How much do the electrons of U¹⁹⁺ repel?

The uranium ion U¹⁹⁺ has 73 electrons and a fixed nucleus, with H = Σᵢ(−½∇ᵢ² − 92/rᵢ) + W (continuum, nonrelativistic, atomic units), where W sums 1/rᵢⱼ over 2628 pairs. Bound ⟨W⟩ and ⟨Σ1/rᵢ⟩ in an exact ground state, of energy E.

Bounds are rounded outwards (lower ones down, upper ones up). The gap and percentages come from the printed numbers.

The Hartree–Fock determinant [Xe] 4f¹⁴ 5d⁵ ⁶S gives E ≤ −25545. So for any number t, a lower bound L on H + tW gives, in the ground state, t⟨W⟩ ≥ L − E ≥ L + 25545. Smearing the 73 electrons to Gaussians of width s lowers their repulsion, and their difference from a screening charge (charges q shaped like exp(−r²/a²)) has a positive Coulomb energy. Dropping that square gives Onsager's inequality W ≥ Σᵢu(rᵢ) − D, with u(r) = maxₛ[Σq erf(r/√(a² + s²))/r − 1/(√(2π)s)] and D = ΣΣqq′/√(π(a² + a′²)). That leaves independent electrons, whose lowest levels we add up. At t = 0, (q, a) = (3.4, 0.022), (13.3, 0.078), (32, 0.23), (24, 0.55) gives D ≤ 8715.95 (the unrounded sum of self-energies near 210, 905, 1776, 418 and cross terms near 630, 531, 167, 1977, 648, 1454). At a few radii, with one term for each Gaussian and the smeared electron's self-energy last, adding the terms as rounded:

r | best s | u(r) | screened charge 92 − ru
0.01 | 0.012 | 145 + 189 + 157 + 49 − 33 = 507 | 86.9
0.03 | 0.017 | 99 + 180 + 156 + 49 − 23 = 461 | 78.2
0.1 | 0.036 | 34.0 + 119.7 + 146.1 + 48.6 − 11.1 = 337.3 | 58.3
0.3 | 0.084 | 11.3 + 44.3 + 97.8 + 44.3 − 4.7 = 193.0 | 34.1
1 | 0.34 | 3.40 + 13.30 + 31.98 + 23.31 − 1.17 = 70.82 | 21.2

Lower bounds on the filled levels of −½∇² − 92/r + u are 1s² −3739.95, 2s² −667.33, 2p⁶ −648.20, 3s² −181.67, 3p⁶ −171.88, 3d¹⁰ −153.10, 4s² −57.99, 4p⁶ −53.36, 4d¹⁰ −44.57, 4f¹⁴ −32.34, 5s² −23.62, 5p⁶ −21.68, 5d⁵ −18.16, so E ≥ −17232.10 − 8715.95 ≥ −25949. That gap, 404 or 1.6% of the upper bound's size, gets divided by t, so t can't be small, while a large t distorts the atom.

The ground state's kinetic energy is |E| (virial theorem), so rescaling it gives the sharper 2|E| − t⟨W⟩ ≤ 2√(|E||L|). As |E| − √(|E||L|) grows with |E| here, 25545 may stand for |E|. The table shows both versions.

t | L | ⟨W⟩, plain | ⟨W⟩, rescaled
−1 | −36057 | ≤ 10512 | ≤ 9609
−0.95 | −35467 | ≤ 10445 | ≤ 9590
−0.7 | −32642 | ≤ 10139 | ≤ 9518
−0.5 | −30543 | ≤ 9996 | ≤ 9550
−0.3 | −28590 | ≤ 10150 | ≤ 9865
−0.2 | −27670 | ≤ 10625 | ≤ 10413
−0.1 | −26789 | ≤ 12440 | ≤ 12293
0.07 | −25385 | ≥ 2285 | ≥ 2289
0.15 | −24767 | ≥ 5186 | ≥ 5226
0.2 | −24395 | ≥ 5750 | ≥ 5816
0.3 | −23692 | ≥ 6176 | ≥ 6292
0.5 | −22491 | ≥ 6108 | ≥ 6302
0.7 | −21555 | ≥ 5700 | ≥ 5941

At t = −0.7, with u and D multiplied by 0.3, (q, a) = (2.8, 0.019), (11.5, 0.064), (34.7, 0.17), (24.1, 0.36) gives 0.3D ≤ 3467.71 (the unrounded sum of self-energies near 49.4, 247, 848, 193 and cross terms near 163, 192, 63.4, 744, 257, 711) and, per electron, the lower bounds 1s² −4056.82, 2s² −917.68, 2p⁶ −910.88, 3s² −366.24, 3p⁶ −362.28, 3d¹⁰ −354.78, 4s² −189.98, 4p⁶ −187.72, 4d¹⁰ −183.47, 4f¹⁴ −177.65, 5s² −115.68, 5p⁶ −114.40, 5d⁵ −112.04, so H + tW ≥ −29174.28 − 3467.71 ≥ −32642. Hence ⟨W⟩ ≤ 2(25545 − √(25545 × 32642))/(−0.7) ≤ 9518.

At t = 0.5, with u and D multiplied by 1.5, (q, a) = (4.4, 0.026), (17.2, 0.1), (28.8, 0.35), (13.4, 1.3) gives 1.5D ≤ 8732.05 (the unrounded sum of self-energies near 446, 1770, 1418, 82.7 and cross terms near 1240, 611, 76.7, 2303, 299, 485) and, per electron, the lower bounds 1s² −3607.12, 2s² −574.33, 2p⁶ −547.90, 3s² −125.98, 3p⁶ −113.76, 3d¹⁰ −90.38, 4s² −23.60, 4p⁶ −18.80, 4d¹⁰ −10.15, 5s² −1.97, 5p⁶ −0.63, 19 at the edge of the continuum −0.01, so H + tW ≥ −13758.03 − 8732.05 ≥ −22491. Hence ⟨W⟩ ≥ 2(25545 − √(25545 × 22491))/0.5 ≥ 6302.

So 6302 ≤ ⟨W⟩ ≤ 9518, around the determinant's 8455. The width is 38% of that value and 8.0 times the energy gap, and rescaling removed 16% of the plain interval. The virial theorem also gives 92⟨Σ1/rᵢ⟩ = ⟨W⟩ + 2|E|, so ⟨Σ1/rᵢ⟩ is between (6302 + 51090)/92 ≥ 623 and (9518 + 51898)/92 ≤ 668. The determinant has 2 × 91.4 + 2 × 21.7 + 6 × 21.7 + 2 × 8.6 + 6 × 8.5 + 10 × 8.5 + 2 × 3.9 + 6 × 3.8 + 10 × 3.7 + 14 × 3.4 + 2 × 1.9 + 6 × 1.8 + 5 × 1.6 ≈ 647, subshell by subshell. The ratio of repulsion to nuclear attraction, ⟨W⟩/(⟨W⟩ + 2|E|), lies between 0.108 and 0.158.